A two-dimensional donor in a 60° sector: local-energy bounds

In effective atomic units, H = −½∇² − 1/r acts in the 2D continuum region r < 6, 0 < φ < π/3, with ψ = 0 at r = 6 and ψ = 0 on the flat part of the boundary. Bound E, the lowest level with the angular factor sin 3φ, from both sides. Levels are counted within that sector.

Bounds, including intermediate ones, are rounded outwards (lower ones down, upper ones up). Gaps and shortfalls come from the printed numbers.

Removing the wall at r = 6 lowers every level, to the Coulomb level n = 3 + 1/2 = 7/2, so E ≥ −1²/(2·3.5²) ≥ −0.04082. A share 0.27 of the kinetic energy holds −1/r above its level n = 7/2, −(2/49)/0.27. The other 0.73 sees the empty cavity, whose lowest level exceeds 0.5653, so E ≥ 0.73·0.5653 − (2/49)/0.27 ≥ 0.2614. The tangent 1/r ≤ (63/32)/r² + 8/63 turns the empty cavity's Bessel order 3 into 9/4. That function's first positive zero exceeds 5.451, so E ≥ 5.451²/72 − 8/63 ≥ 0.2857.

The angular factor is an eigenfunction of the angular Laplacian with eigenvalue −9. Put r = 6x and write the radial function as r³ f(x). On 0 < x < 1,
  Hf = [−x f″ − 7f′ − 12f]/(72x).
The boundary condition is f(1) = 0. If f > 0 inside, E lies between the extremes of the local energy e = Hf/f (Barta). For e to stay finite, f needs f′(0) = −(12/7)f(0) (the cusp) and f″(1) = −7f′(1).

For f = a₀ + a₁x + a₂x² + a₃x³ that means 12a₀ + 7a₁ = 0, a₀ + a₁ + a₂ + a₃ = 0 and 7a₁ + 16a₂ + 27a₃ = 0, so f = 77 − 132x + 51x² + 4x³ = (1 − x)(77 − 55x − 4x²). Then e = (32 + 2x)/(231 − 165x − 12x²), which is least at x = 0 and greatest at x = 1, so 32/231 ≤ E ≤ 17/27.

Degree 4 allows:
  f = (1 − x)(35 − 25x − 16x² + 12x³) = 35 − 60x + 9x² + 28x³ − 12x⁴,
  f′ = −60 + 18x + 84x² − 48x³,
  f″ = 18 + 168x − 144x²,
  72x·Hf = 576x − 864x² + 144x³ + 144x⁴,
  e = (8 − 4x − 2x²)/(35 − 25x − 16x² + 12x³).
Expand both polynomials in x^j(1 − x)^(3 − j):
j | numerator | denominator | ratio
0 | 8 | 35 | 0.229
1 | 20 | 80 | 0.250
2 | 14 | 39 | 0.359
3 | 2 | 6 | 0.333
The denominators are positive, so f has no other zero and e is a weighted mean of the ratios. Rows 0 and 2, rounded outwards, prove 0.228 ≤ E ≤ 0.359.

Degree 8 does better:
  f = (1 − x)(217 − 155x − 167x² + 133x³ + 57x⁴ − 67x⁵ + 13x⁶ + x⁷) = 217 − 372x − 12x² + 300x³ − 76x⁴ − 124x⁵ + 80x⁶ − 12x⁷ − x⁸,
  f′ = −372 − 24x + 900x² − 304x³ − 620x⁴ + 480x⁵ − 84x⁶ − 8x⁷,
  f″ = −24 + 1800x − 912x² − 2480x³ + 2400x⁴ − 504x⁵ − 56x⁶,
  72x·Hf = 4656x − 7956x² − 560x³ + 7732x⁴ − 4272x⁵ + 132x⁶ + 256x⁷ + 12x⁸,
  e = (1164 − 825x − 965x² + 968x³ − 100x⁴ − 67x⁵ − 3x⁶)/(3906 − 2790x − 3006x² + 2394x³ + 1026x⁴ − 1206x⁵ + 234x⁶ + 18x⁷).
Expand both polynomials in x^j(1 − x)^(7 − j):
j | numerator | denominator | ratio
0 | 1164 | 3906 | 0.29800
1 | 7323 | 24552 | 0.29826
2 | 18529 | 62280 | 0.29751
3 | 24508 | 82224 | 0.29806
4 | 18362 | 61452 | 0.29880
5 | 7860 | 26352 | 0.29827
6 | 1808 | 6048 | 0.29894
7 | 172 | 576 | 0.29861
Rows 2 and 6, rounded outwards, prove 0.29751 ≤ E ≤ 0.29895. Subdivision sharpens that to 0.29798 ≤ E ≤ 0.29870, with e least near x = 0.28.

The next level in the sector is Δ ≈ 0.697 higher. Polynomials fitted to flatten e about a numerical solution's energy, checked exactly, give:
degree | lower | upper | gap/Δ | seconds
5 | 0.291 | 0.306 | 0.022 | 0.008
7 | 0.29829 | 0.29846 | 2.4e-4 | 0.01
9 | 0.29837584 | 0.29837665 | 1.2e-6 | 0.01
11 | 0.298376235 | 0.298376254 | 2.7e-8 | 0.02

At E ≈ 0.29838 the eigenfunction's series begins 1 − 1.71x − 0.0570x² + 1.39x³ − 0.386x⁴ − 0.458x⁵, and f/217 begins 1 − 1.71x − 0.0553x² + 1.38x³ − 0.350x⁴ − 0.571x⁵. The printed f of degree 8 has ⟨r⟩ ≈ 3.866, against 3.866 for the eigenfunction (both uncertified). Its bounds are 0.0010 Δ apart, while its mean energy is only 7.0e-8 Δ above E (from unrounded values). The comparison bounds fall short of the best upper bound by 0.49 Δ (free atom), 0.053 Δ (shared kinetic energy) and 0.018 Δ (inverse-square tangent).

Local-energy bounds on the same level as the outer wall moves:
outer wall's r | lower | upper
4.2 | 0.77506 | 0.77507
5.4 | 0.40203 | 0.40204
6 | 0.29837 | 0.29838
7.8 | 0.12760 | 0.12761